Consistent marginals for the frustrated Ising chain in a tilted field

Each site n ∈ ℤ has a spin ½, with Pauli matrices Xₙ, Yₙ, Zₙ, and

H = Σₙ [XₙXₙ₊₁ + 1.5 XₙXₙ₊₂ − 0.75 Zₙ − 0.5 Xₙ].

Bound the ground-state energy per site, e, by requiring a cluster's density matrix to look translation invariant.

Gaps and percentages come from the printed, rounded numbers, unless stated otherwise.

On sites 1…4, sharing each term equally among its copies gives

K = (1/3) (X₁X₂ + X₂X₃ + X₃X₄) + (3/4) (X₁X₃ + X₂X₄) − (3/16) (Z₁ + Z₂ + Z₃ + Z₄) − (1/8) (X₁ + X₂ + X₃ + X₄),

whose translates add up to H. The lowest of the 16 levels of K is −1.9251. So e ≥ −1.926 (bounds are verified and rounded outwards). Averaged over translations, the true state has the same reduced density matrix (marginal) on sites 1, 2, 3 and on 2, 3, 4, and minimizing ⟨K⟩ under that condition raises the bound to −1.683. To see what matters, each row below requires one more operator to have the same mean on all its copies in the cluster. Each was picked for its gain and simplicity, from up to 13 tried at that step.

operator | copies' means in the previous optimal density matrix | e ≥ | part of the full gain so far
XₙXₙ₊₁ | −0.91, 0.89, −0.91 | −1.703 | 92%
ZₙYₙ₊₁Yₙ₊₂ | 0.16, −0.12 | −1.688 | 98%

The multipliers of these conditions add terms that cancel between translates. Rounded, they give the certificate

K′ = 0.24 X₁X₂ + 0.52 X₂X₃ + 0.24 X₃X₄ + 0.75 X₁X₃ + 0.75 X₂X₄ − 0.18 Z₁ − 0.195 Z₂ − 0.195 Z₃ − 0.18 Z₄ − 0.12 X₁ − 0.13 X₂ − 0.13 X₃ − 0.12 X₄ + 0.08 Z₁Y₂Y₃ − 0.08 Z₂Y₃Y₄.

The lowest of the 16 levels of K′ is −1.6960. So e ≥ −1.696. The last row's −1.688 uses the multipliers before rounding, and the full −1.683 uses all the conditions, in separate certificates.

On sites 1…5, equal shares give −1.746, and equal marginals on 1…4 and on 2…5 give −1.621.

operator | copies' means in the previous optimal density matrix | e ≥ | part of the full gain so far | lost if only this row is dropped (from unrounded values)
Xₙ | 0.93, 0.03, −0.95, 0.03, 0.93 | −1.677 | 55% | 62%
ZₙZₙ₊₂ | 0.47, 0.94, 0.47 | −1.658 | 70% | 0.8%
Zₙ | 0.51, 0.40, 0.35, 0.40, 0.51 | −1.639 | 86% | 16%
XₙXₙ₊₂ | −0.847, −0.869, −0.847 | −1.633 | 90% | 4%
ZₙXₙ₊₁Xₙ₊₂ | −0.11, 0.08, −0.07 | −1.630 | 93% | 2%

Rounded, the multipliers of these conditions give

K″ = 0.25 X₁X₂ + 0.25 X₂X₃ + 0.25 X₃X₄ + 0.25 X₄X₅ + 0.35 X₁X₃ + 0.07 X₂X₄ + 1.08 X₃X₅ − 0.04 Z₁ − 0.025 Z₂ − 0.45 Z₃ − 0.02 Z₄ − 0.215 Z₅ − 0.05 X₁ − 0.015 X₂ − 0.235 X₃ − 0.025 X₄ − 0.175 X₅ − 0.065 Z₁Z₃ + 0.005 Z₂Z₄ + 0.06 Z₃Z₅ − 0.075 Z₁X₂X₃ + 0.015 Z₂X₃X₄ + 0.06 Z₃X₄X₅.

The lowest of the 32 levels of K″ is −1.6310. So e ≥ −1.631. The last row's −1.630 uses the multipliers before rounding, and the full −1.621 uses all the conditions, in separate certificates.

Matrix-product states of bond dimension χ give e ≤ −1.5974 (χ = 2) and −1.5983 (χ = 4 to 32). The best product state found has −1.59616, so the correlation energy is about 0.00214. The table's three lower bounds impose no condition, equal means for the terms of H, and equal marginals. The gap from the third to −1.5983 is given relative to the correlation energy.

cluster | states | no condition | terms of H | marginals | gap | time
1, 2, 3 | 8 | −1.888 | −1.702 | −1.701 | 48× | 0.3 s
1…4 | 16 | −1.926 | −1.701 | −1.683 | 40× | 0.01 s
1…5 | 32 | −1.746 | −1.632 | −1.621 | 11× | 0.03 s
1…6 | 64 | −1.796 | −1.631 | −1.621 | 11× | 0.1 s
1…7 | 128 | −1.686 | −1.613 | −1.6055 | 336% | 2 s

Hence −1.6055 ≤ e ≤ −1.5983. The lower bound comes from the marginals on sites 1…7, by a separate certificate that is not printed. On sites 1…7, operators outside H close 51% of the gap left at −1.613.

uncertified mean | optimum on 4 spins | on 7 | trial state
XₙXₙ₊₁ | −0.012 | −0.002 | −0.001
XₙXₙ₊₂ | −0.879 | −0.913 | −0.927
Zₙ | 0.459 | 0.304 | 0.268
Xₙ | 0.017 | 0.012 | 0.011
ZₙYₙ₊₁Yₙ₊₂ | 0.009 | 0.005 | 0.004

The optimum has entropy 0.39 bits on sites 1…4 but 1.08 on 1, 2, 3, a drop that no translation-invariant state can have. On 1…7 the drop is 0.93 bits.

With coefficient g on O = Xₙ, equal marginals within sites 1…6 and freshly optimized trial states with χ ≤ 16 give:

g | e ≥ | e ≤ | product state | gap | ⟨O⟩ at the optimum | in the trial state
−0.25 | −1.6177 | −1.5963 | −1.5943 | 11× | 0.007 | 0.005
−0.5 | −1.621 | −1.5983 | −1.59616 | 11× | 0.014 | 0.011
−0.75 | −1.6249 | −1.6017 | −1.5993 | 967% | 0.022 | 0.017
−1 | −1.6317 | −1.6068 | −1.6041 | 922% | 0.032 | 0.025
−1.5 | −1.6554 | −1.6278 | −1.6199 | 349% | 0.070 | 0.082